Onsager's bound for 17 ions in a round harmonic trap

17 classical point ions move in three dimensions: 2 of kind A (charge q = 1, stiffness s = 1), 12 of kind B (charge q = 1, stiffness s = 3) and 3 of kind C (charge q = 1, stiffness s = 4). A pair at distance r has the energy qq′/r, and the trap gives each particle qsρ²/2, where ρ is its distance from the centre. Enclose the lowest energy E₀.

Bounds are rounded outwards (lower ones down, upper ones up). Percentage gaps come from the printed bounds.

Onsager's idea is to smear each charge over a ball of radius a. By Newton's theorem that can only lower the repulsions, and it adds the self-energy 3q²/(5a). The result is a charged fluid, whose energy is convex in its density, so it can't lie below the fluid's equilibrium.

The fluid. A layer that encloses the charge y balances at ρ³ = y/s, and adds (3/2)(sy²)^(1/3) per unit charge, whose integral is 0.9(sy⁵)^(1/3). Stiffer kinds lie inside, with empty gaps between them.
kind | y | ρ | energy
C | 0 to 3 | 0 to 0.909 | 8.92
B | 3 to 15 | 1 to 1.71 | 110.32
A | 15 to 17 | 2.466 to 2.571 | 19.05
The total is 138.29.

Smearing also raises a particle's trap energy by (3/10)qsa². The two costs are least at a³ = q/s, when the ball has the fluid's density, and then total 0.9q²/a. The table uses the unrounded a.
kind | a | cost each | cost in all
A | 1 | 0.9 | 1.80
B | 0.6934 | 1.29802 | 15.58
C | 0.63 | 1.42866 | 4.29
Subtracting 21.67 gives E₀ ≥ 116.62.

The best of 300 numerical descents gives 116.62 ≤ E₀ ≤ 118.71. Its particles lie at these ρ:
kind | fluid | crystal | 2a | median distance to the nearest particle of any kind
A | 2.47–2.57 | 2 at 2.37–2.38 | 2.00 | 1.58
B | 1.00–1.71 | 12 at 1.30–1.36 | 1.39 | 1.16
C | 0.00–0.91 | 1 at 0.28, 2 at 0.77–0.83 | 1.26 | 0.97

Overlapping balls account for 1.8% of the gap (uncertified, from unrounded values): 2 AC pairs within 1.63, the closest at 1.55 (under 0.1%); 24 BB pairs within 1.39, the closest at 1.16 (0.6%); 17 BC pairs within 1.32, the closest at 1.06 (0.7%) and 2 CC pairs within 1.26, the closest at 0.97 (0.5%). The rest is the smeared crystal's energy above the fluid's. Relative to the correlation energy, 19.58, by which the crystal undercuts the 138.29 of the fluid, the gap is 11%. Other shapes, each at its best size, do no better:
smearing | lower bound | gap
hollow spheres | 115.54 | 16%
Gaussian clouds | 115.88 | 14%
balls of one radius, 0.698 | 116.36 | 12%

By the virial theorem the trap holds a third of E₀, so in any ground state its energy is between 38.87 and 39.57.